Is there a complete gap above band 3 of a hexagonal lattice with plane group p31m?

An atom in the infinite continuum has H = −∇² + V with

V = 1.5 [cos x + cos y + cos(x − y)] − 1.5 [sin(2x − y) − sin(x − 2y) − sin(x + y)].

The coordinates are the phases bᵢ·r of the cell's reciprocal basis, so ∇² = ∂x² + ∂x∂y + ∂y², with energies in units of ħ²b₁²/2m. Reciprocal vectors G = (h, j) have integer entries, and |G|² = h² + hj + j². Bound Δ = min E₄(k) − max E₃(k), over the whole Brillouin zone of the primitive cell.

Bounds are rounded outwards (lower ones down, upper ones up), and squared distances are rounded up. Percentages and bounds on Δ come from the printed numbers, unless marked “before rounding” or “by slope”.

Term by term V ≥ −(1.5×3 + 1.5×3) = −9, and subdividing the cell proves V ≥ v = −4.25. Treated as separate oscillators (uncertified), the wells give Δ ≈ 0.15.

well at (in units of π) | per primitive cell | V | curvatures κ | quanta √(2κ) | lowest level
(0, 5/4) | 3 | −4.24 | 3.80, 7.68 | 2.76, 3.92 | −0.90
(2/3, 4/3) | 2 | −2.25 | 1.13, 1.13 | 1.50, 1.50 | −0.75

Symmetry and time reversal leave 1/12 of the zone, a triangle with corners Γ = (0, 0), M = (1/2, 0) and K = (1/3, 1/3), where |k|² ≤ 1/3. Plane waves up to a cutoff give upper bounds. On the rest H(k) ≥ d(G) = (|G| − |k|max)² − 4.25. If every d exceeds −0.1, subtracting Σ V|G⟩⟨G|V/(d + 0.1) over them (Schur) gives a lower matrix, whose levels below −0.1 are lower bounds at every k. Where a coarse search puts the edges, the two matrices give:

G² up to | waves | least d | E₃ at Γ | E₄ at Γ
3 | 13 | (√4 − 0.577)² − 4.25 ≈ −2.2 | ≤ −0.786, no lower bound | ≤ −0.499, no lower bound
4 | 19 | (√7 − 0.577)² − 4.25 ≈ 0.03 | [−24.854, −1.092] | [−20.055, −0.621]
13 | 55 | (√16 − 0.577)² − 4.25 ≈ 7.5 | [−1.2835, −1.2785] | [−0.7460, −0.7425]
27 | 97 | (√28 − 0.577)² − 4.25 ≈ 18.0 | [−1.280890, −1.280838] | [−0.744150, −0.744124]

With 97 waves, the symmetry points and corners show that Δ ≤ −0.744 + 1.281 = 0.537:

k | levels for V = 0 | lower bands, roughly | E₃ | E₄
Γ | 0, 1 (×6) | −1.69, −1.28 | [−1.281, −1.280] | [−0.745, −0.744]
M | 1/4 (×2), 3/4 (×2) | −1.60, −1.48 | [−1.286, −1.285] | [−0.402, −0.401]
K | 1/3 (×3), 4/3 (×3) | −1.55, −1.55 | [−1.288, −1.287] | [−0.240, −0.239]

In between, use that H(k) − |k|² is affine in k. Cut the domain into six cells and freeze the three lowest states of each centre. Their top Ritz value is at least E₃ and convex in k, so the corners prove E₃ ≤ −1.239:

corners | top Ritz value there
Γ, (1/4, 0), (1/12, 1/12) | −1.239, −1.263, −1.276
(1/12, 1/12), (1/4, 0), (1/6, 1/6) | −1.271, −1.267, −1.273
(1/6, 1/6), (1/3, 1/12), K | −1.263, −1.266, −1.247
(1/4, 0), M, (1/6, 1/6) | −1.270, −1.249, −1.252
(1/3, 1/12), (5/12, 1/6), K | −1.260, −1.283, −1.261
(1/3, 1/12), M, (5/12, 1/6) | −1.276, −1.272, −1.274

For E₄, cut the domain afresh, and in each cell add to the lower matrix a large multiple of the projector on the centre's three lowest states. That has rank three, so the least eigenvalue μ is still at most E₄. For any point c, μ − |k − c|² is concave in k, so its least value at the corners bounds the whole cell. With rounded entries this gives E₄ ≥ −0.754:

corners | μ there | c | squared distance to c | least difference
Γ, (1/8, 0), (1/24, 1/24) | −0.754, −0.710, −0.731 | Γ | 0, 0.016, 0.006 | −0.754
(1/24, 1/24), (1/8, 0), (1/12, 1/12) | −0.733, −0.706, −0.693 | (1/24, 1/24) | 0, 0.006, 0.006 | −0.733
(1/12, 1/12), (1/4, 0), (1/6, 1/6) | −0.697, −0.611, −0.566 | (1/12, 1/12) | 0, 0.021, 0.021 | −0.697
(1/8, 0), (1/4, 0), (1/12, 1/12) | −0.706, −0.607, −0.697 | (1/8, 0) | 0, 0.016, 0.006 | −0.706
(1/6, 1/6), M, K | −0.571, −0.438, −0.271 | (1/6, 1/6) | 0, 0.084, 0.084 | −0.571
(1/4, 0), M, (1/6, 1/6) | −0.605, −0.408, −0.581 | (1/4, 0) | 0, 0.063, 0.021 | −0.605

Conversely, E₃ ≥ −1.280890 at Γ and E₄ ≤ −0.744124 there too, so Δ ≤ 0.536766. The slack is the distance to that, as a share of its size. Now bisect the worst cell repeatedly, each half keeping its parent's bound if that is better. Here the corner values and distances aren't rounded. For comparison, the last column uses only that √(E + 4.25) has slope at most 1 in k, with at least as many cells.

cells | max E₃ ≤ | min E₄ ≥ | Δ ≥ | slack | time | Δ ≥, by slope
1 + 1 | −1.101 | −0.856 | 0.245 | 54% | 23 ms | −1.753
6 + 6 | −1.239 | −0.754 | 0.485 | 9.6% | 0.2 s | −0.358
24 + 24 | −1.2737 | −0.7442 | 0.5295 | 1.4% | 0.7 s | 0.130
100 + 24 | −1.28044 | −0.74415 | 0.53629 | 0.089% | 1.4 s | 0.365
400 + 24 | −1.280838 | −0.744150 | 0.536688 | 0.015% | 3.9 s | 0.460

So 0.536688 ≤ Δ ≤ 0.536766, and the gap is complete. Before rounding, the cutoff's uncertainty in the two levels behind the upper bound makes up nearly all of this interval. Discarding the cells whose bounds rule them out puts the maximum within 0.2 of Γ and the minimum within 0.0046 of Γ, up to symmetry. The oscillator estimate is about 0.28 times the gap.

The same proof at other depths gives:

V scaled by | max E₃ | min E₄ | Δ
0.25 | [0.552, 0.554] | [0.604, 0.605] | [0.050, 0.053]
0.5 | [0.001, 0.003] | [0.176, 0.177] | [0.173, 0.176]
0.75 | [−0.617, −0.616] | [−0.275, −0.274] | [0.341, 0.343]
1 | [−1.280890, −1.280838] | [−0.744150, −0.744124] | [0.536688, 0.536766]